Onsager's bound for 90 line charges in a round harmonic trap

90 classical line charges (or point vortices) move in a plane, each of charge q = 1. A pair at distance r has the energy −qq′ ln r, and the trap gives each particle ρ²/2, where ρ is its distance from the centre. A charge 2 of the same sign is fixed at the centre. Enclose the lowest energy E₀.

Bounds are rounded outwards (lower ones down, upper ones up). Gaps come from the printed bounds.

Onsager's idea is to smear each charge over a disc of radius a. By Newton's theorem that can only lower the repulsions, and it adds the self-energy q²(1/8 − ½ ln a). The result is a charged fluid, whose energy is convex in its density, so it can't lie below the fluid's equilibrium.

The fluid. A layer that encloses the charge y balances at ρ² = y, and adds (y/2)(1 − ln y) per unit charge, whose integral is y²(3/8 − ¼ ln y). Here y runs from 2 to 92, so ρ runs from 1.4142 to 9.5917 and the energy is −6394.9115.

Smearing also raises a particle's trap energy by (1/4)qa². The two costs are least at a² = q, when the disc has the fluid's density, and then total q²(3/8 − ½ ln a). So a = 1, and with the unrounded a each particle costs 0.375. Subtracting 33.7500 gives E₀ ≥ −6428.662.

The best of 300 numerical descents gives −6428.662 ≤ E₀ ≤ −6428.273. Its particles lie at these ρ:
fluid | crystal | 2a | median distance to the nearest particle
1.41–9.59 | 90 at 2.16–8.80 | 2.00 | 1.76

Overlapping discs account for 15.2% of the gap (uncertified, from unrounded values): 174 pairs within 2.00, the closest at 1.69. The rest is the smeared crystal's energy above the fluid's. Relative to Σq² = 90, the gap is 0.43%. Other shapes, each at its best size, do no better:
smearing | lower bound | gap
hollow rings | −6433.01 | 5.3%
Gaussian clouds | −6430.40 | 2.4%